How much charge puts PN²¹⁺'s 5gγ level at −8?

An electron in ℝ³ has H = −½Δ − λ(15/r_A + 7/r_B) in atomic units, with A and B fixed 0.5 apart. 5gγ is the lowest level with axial angular momentum 4. We enclose the coupling λ at which its energy is −8.

Bounds are rounded outwards (lower ones down, upper ones up), and the denominator ⟨P·WP⟩ is rounded down. Gaps come from the printed bounds.

Put ξ = (r_A+r_B)/0.5, η = (r_B−r_A)/0.5 and ψ = (x+iy)⁴e^(−ξ)P(ξ,η), with AB along z. Times 2r_Ar_B, the equation becomes LP = λWP, with W = 11ξ + 4η ≥ 7 and
LP = −(ξ²−1)(P_ξξ − 2P_ξ) − 10ξ(P_ξ − P) − (1−η²)(P_ηη − P) + 10ηP_η.
L is symmetric for the weight [(ξ²−1)(1−η²)]⁴e^(−2ξ), under which ξ and η are independent, with ⟨ξ⟩ = 5627/1182, ⟨ξ²⟩ = 29317/1182, ⟨ξ³⟩ = 110853/788, ⟨ξ⁴⟩ = 1021367/1182, ⟨η²⟩ = 1/11, ⟨η⁴⟩ = 3/143, ⟨η⁶⟩ = 1/143 and ⟨η⁸⟩ = 7/2431.

λ is the lowest eigenvalue of this problem, and Temple's bound needs a floor ρ under the second. The values of 1/λ are the eigenvalues of the attraction relative to −½Δ + 8. For one charge Z they are (1/4)Z times 1/5 (once), 1/6, 1/7, …, from hydrogen's levels at m = 4. By Weyl's inequality, the sum's second is at most A's second plus B's first. So 1/λ₂ ≤ (15/4)(1/6) + (7/4)(1/5), and ρ = 40/39 will do. Adding the two top ones already gives λ ≥ 10/11.

L acts as
L(1) = 1 + 10ξ − η²,
L(η) = 11η + 10ξη − η³,
L(η²) = −2 + 23η² + 10ξη² − η⁴,
L(ξ) = −2 − 9ξ + 12ξ² − ξη²,
so P = 58 + ξ + 22η + 6η² has LP = 44 + 571ξ + 242η + 12ξ² + 220ξη + 80η² + 59ξη² − 22η³ − 6η⁴ and WP = 638ξ + 232η + 11ξ² + 246ξη + 88η² + 66ξη² + 24η³.
Then ⟨P·LP⟩/⟨P·WP⟩ ≈ 199880.8/216337.2, the mean, is between 0.92393 and 0.92394, so λ ≤ 0.92394. The residual f = LP − 0.92WP is
44 − 15.96ξ + 28.56η + 1.88ξ² − 6.32ξη − 0.96η² − 1.72ξη² − 44.08η³ − 6η⁴.
Averaged over η, f² is about 1952.4 − 1432.4ξ + 428.04ξ² − 60.598ξ³ + 3.5344ξ⁴, and its exact coefficients give ⟨f²⟩ ≤ 280. The variance is at most ⟨f²/W⟩/⟨P·WP⟩, and W ≥ 7 puts that under 280/(7×216337.2) ≤ 0.000185. Temple's bound, mean − variance/(ρ − mean), is λ ≥ 0.92393 − 0.000185/(40/39 − 0.92394) ≥ 0.9221.

Goerisch's device recovers what W ≥ 7 wastes: for any polynomial w, ⟨f²/W⟩ ≤ 2⟨fw⟩ − ⟨Ww²⟩ + ⟨(f−Ww)²⟩/7. From 40.0 at w = 0, the best w of degrees (0,1) in ξ and η gives 10.4 (λ ≥ 0.92345), (1,2) gives 8.15 (λ ≥ 0.92355), (1,4) gives 7.67 (λ ≥ 0.92358), (2,6) gives 5.26 (λ ≥ 0.92369) and (4,8) gives 4.69 (λ ≥ 0.92371).

At w = 0, dropping any term but the 58 from 58 + ξ + 22η + 6η² leaves [0.889, 0.927] without 22η, [0.9205, 0.9240] without 6η² and [0.9219, 0.9241] without ξ.

Lehmann's method maximizes Temple's bound over all P of given degrees in ξ and η, still with ρ = 40/39. The small w has the same degrees as P, and the large w, which the gap refers to, one more in ξ and two more in η. Each row raises whichever degree turns out to help more.
degrees | λ ≥ (small w) | λ ≥ (large w) | λ ≤ | gap/λ | time
(0,0) | 0.8899 | 0.9203 | 0.9265 | 0.67% | 1 ms
(0,1) | 0.92102 | 0.92339 | 0.92408 | 0.075% | 2 ms
(1,1) | 0.92252 | 0.92366 | 0.92398 | 0.035% | 4 ms
(1,2) | 0.923724 | 0.923855 | 0.923916 | 0.0066% | 7 ms
(2,2) | 0.923850 | 0.923893 | 0.923910 | 0.0018% | 20 ms
(3,2) | 0.9238723 | 0.9239014 | 0.9239090 | 0.00082% | 30 ms
(3,3) | 0.9239014 | 0.9239055 | 0.9239083 | 0.00030% | 50 ms
(4,3) | 0.92390612 | 0.92390734 | 0.92390813 | 8.6×10⁻⁵% | 70 ms
(5,3) | 0.92390727 | 0.92390782 | 0.92390811 | 3.1×10⁻⁵% | 0.1 s

By scaling, charges 15 and 7 at the distance 0.5λ have the energy (−8)/λ². By the virial theorem, distance times energy falls as they part, so PN²¹⁺ at 0.5 has 5gγ below (−8)/0.923909 ≤ −8.658.